Gap of an XYZ ferromagnet at its factorizing field on the diamond lattice

Spins ½ sit on the diamond lattice (each site has 4 neighbours). H sums a term h over the bonds: P + Q, where P projects on 3|↑↑⟩ − 4|↓↓⟩ and Q on the singlet. Bound the least nonzero level Δ in the limit of large tori.

All bounds are rounded outwards (lower ones down, upper ones up). The percentage width comes from the printed bounds.

In Pauli matrices, h = 1/2 − (49/100)XX′ − (1/100)YY′ − (7/100)(Z + Z′). The two uniform products of |↑⟩ ± (√3/2)|↓⟩ have zero energy, and overlap by 1/7 per site. This H also governs the second moments of a random circuit of Haar gates on sites of dimension 7.

Upper bounds. Call one ground state's spin 0 and the orthogonal spin 1. Then h gives 01 the energy 49/50 and 11 the energy 1/25, with amplitude −1/50 for 01 ↔ 10 and −2√3/25 for 01 ↔ 11. Waves of a few flips become orthogonal to both ground states on large tori. One flip spread evenly over all sites costs 4 × 24/25 = 96/25. The normalized uniform waves of one flip and two on bonds have the matrix [[96/25,−4√6/25], [−4√6/25,148/25]], whose lowest level gives Δ ≤ 3.77. Bloch waves of all configurations within 1 move of one flip (6 per cell, 0.04 s) give 3.77, and 96.8% of the best one's weight is on single flips. Allowing up to 4 moves gains nothing in the first 3 digits.

Lower bounds come from H² ≥ γH. In H², products of disjoint bonds are ≥ 0, and adjacent ones obey {h,h′} ≥ −c(h + h′), with c set by the worse parity sector of three spins:
on ↑↑↑, ↓↓↑, ↓↑↓, ↑↓↓: h + h′ = [[36,−24,0,−24], [−24,57,−25,0], [0,−25,50,−25], [−24,0,−25,57]]/50, {h,h′} = [[648,−1032,1200,−1032], [−1032,1600,−1425,1201], [1200,−1425,1250,−1425], [−1032,1201,−1425,1600]]/2500, c = 7/50
Also h² = h. So each bond is left with γ = 1 − 6 × 0.14, and Δ ≥ 4/25.

Knabe's argument squares the star of bonds at each site, which counts each adjacent pair once and each h² twice. The star of 4 has gap ≥ 0.96 (a root of 2500x³ − 14300x² + 24553x − 12606). Then each bond is left with γ = 0.96 + 0.96 − 1, and Δ ≥ 23/25.
The hexagons of bonds have gap (50 − 7√3)/25 ≥ 1.515. Square each instead, with weight 1/2 so that no product is overcounted, correct the count of h², and pay c for the adjacent pairs left over. Then each bond is left with γ = 3 × 1.515 − 2, and Δ ≥ 2.545.

A semidefinite program instead splits H² − γH, sharing out its nearby products and each P and Q among clusters so that every cluster's operator is ≥ 0:
clusters added | shapes so far | unknown weights | Δ ≥ | seconds
three connected sites | 1 | 2 | 0.159 | 0.01
a site with its neighbours and all their mutual bonds | 2 | 5 | 0.921 | 0.03
loops of 6 sites | 3 | 10 | 3.57 | 0.08
all connected sets of 4 | 6 | 25 | 3.57 | 0.1
all connected sets of 5 | 12 | 87 | 3.58 | 0.3
Without the products of disjoint bonds, the last row would give 0.921.

So 3.58 ≤ Δ ≤ 3.77, a width of 5.0% of the upper bound.